Ground-state bootstrap of two coupled Kerr oscillators with three-photon driving

Bosonic modes a and b have, with no cut-off on the number of quanta,
  H = a†²a² − 2a†a + b†²b² − b†b + 0.5(b†³ + b³) + 2a†b†ab.
Bound its lowest eigenvalue E₀ on both sides.

Bounds, including derived ones, are rounded outwards (lower ones down, upper ones up). Widths and growth factors come from the printed numbers.

H conserves a†a. Means are taken in a ground state, averaged over all phase rotations that fix H and complex conjugation, so they are real. The equations of motion are
  [a, H] = 2a†a² + 2b†ab − 2a
  [b, H] = 2a†ab + 2b†b² + 1.5b†² − b
Stationarity, ⟨[O, H]⟩ = 0, gives
  O = b³: 6⟨a†ab³⟩ + 6⟨b†b⁴⟩ + 4.5⟨b†²b²⟩ + 3⟨b³⟩ + 9⟨b†b⟩ + 3 = 0
No operator lowers the ground energy, so ⟨O†[H, O]⟩ ≥ 0:
  O = a: −2⟨a†²a²⟩ − 2⟨a†b†ab⟩ + 2⟨a†a⟩ ≥ 0
  O = a†: 2⟨a†²a²⟩ + 2⟨a†b†ab⟩ + 2⟨a†a⟩ + 2⟨b†b⟩ − 2 ≥ 0
  O = b: −2⟨a†b†ab⟩ − 2⟨b†²b²⟩ − 1.5⟨b³⟩ + ⟨b†b⟩ ≥ 0
  O = b†: 2⟨a†b†ab⟩ + 2⟨b†²b²⟩ + 1.5⟨b³⟩ + 2⟨a†a⟩ + 3⟨b†b⟩ − 1 ≥ 0
  O = a†b: −1.5⟨a†ab³⟩ − ⟨a†b†ab⟩ − 1.5⟨b³⟩ − ⟨b†b⟩ ≥ 0

For a short certificate, H equals −2.66 + 0.88(a†b†)(ab) + Σ v†Gv, where the positive pivots of G's Gaussian elimination show that it is a sum of squares:
  v = (b†b, a†a, 1), G = [0.32, 0.56, −0.845; 0.56, 1, −1.5; −0.845, −1.5, 2.29], pivots ≈ 0.32, 0.020, 0.036
    v†Gv = a†²a² + 1.12a†b†ab + 0.32b†²b² − 2a†a − 1.37b†b + 2.29
  v = (b², b†), G = [0.68, 0.5; 0.5, 0.37], pivots ≈ 0.68, 0.0024
    v†Gv = 0.68b†²b² + 0.5(b†³ + b³) + 0.37b†b + 0.37
So E₀ ≥ −2.66.

By themselves, squares O†O with O above degree 2 add nothing, since their leading terms can't cancel. They count in the rows that impose both ⟨O†O⟩ ≥ 0 and ⟨O†[H, O]⟩ ≥ 0. The table has the least and greatest ⟨H⟩ that the constraints allow, for all O up to a degree, from exactly checked semidefinite duals. The width between them is relative to 1.08, the best upper bound's gain over the best coherent state, whose energy is about −1.097. The solver failed at degree 4.

constraints | free moments | lower | upper | width | seconds
squares only | 6 | −2.614 | none | — | 0.08
both, degree 2 | 10 | −2.614 | −0.697 | 1.8 | 0.2
both, degree 3 | 17 | −2.388 | −1.153 | 1.1 | 0.4
both, degree 5 | 36 | −2.18044146 | −2.18044145 | 9.3×10⁻⁹ | 2

A trial state with 30 oscillator states a mode gives E₀ ≤ −2.18044145. With constraints left out at degree 3, each bound's distance from the opposite end of the best interval, [−2.18044146, −2.18044145], grows by the factor in brackets:

restriction | lower | upper
O above degree 2 only annihilates | −2.489 (×1.5) | −0.699 (×1.4)
O above degree 2 has at most one creation operator | −2.451 (×1.3) | −0.716 (×1.4)
no O above degree 2 mixes modes | −2.508 (×1.6) | −0.826 (×1.3)
⟨O†[H, O]⟩ ≥ 0 only to degree 2, stationarity kept | −2.389 (×1.0) | −0.716 (×1.4)
⟨O†O⟩ only to degree 2 | −2.614 (×2.1) | −1.137 (×1.0)

With ⟨H⟩ at most the trial state's energy, the constraints bound other means, beside uncertified values.

mean of | certified at degree 3 | an optimum with squares only
a†a | [0.7, 2.0] | 1.25
b†b | [0.02, 0.65] | 0.46
a†²a² | [−0.1, 1.8] | 0.62
a†b†ab | [0.02, 0.27] | 0 within 10⁻⁴

The best coherent state, rounded to a = 0 and b = −1.2, gives E₀ ≤ −1.094. On the Fock states |1, 0⟩, |1, 3⟩, |1, 6⟩,
  H = [−2, 0.5√6, 0; 0.5√6, 7, √30; 0, √30, 34],
and the vector (1, −0.15, 0.02) gives E₀ ≤ −2.1792. The ratio ⟨a†²a²⟩/⟨a†a⟩² is in [0, 3.7], which doesn't decide between bunching and antibunching.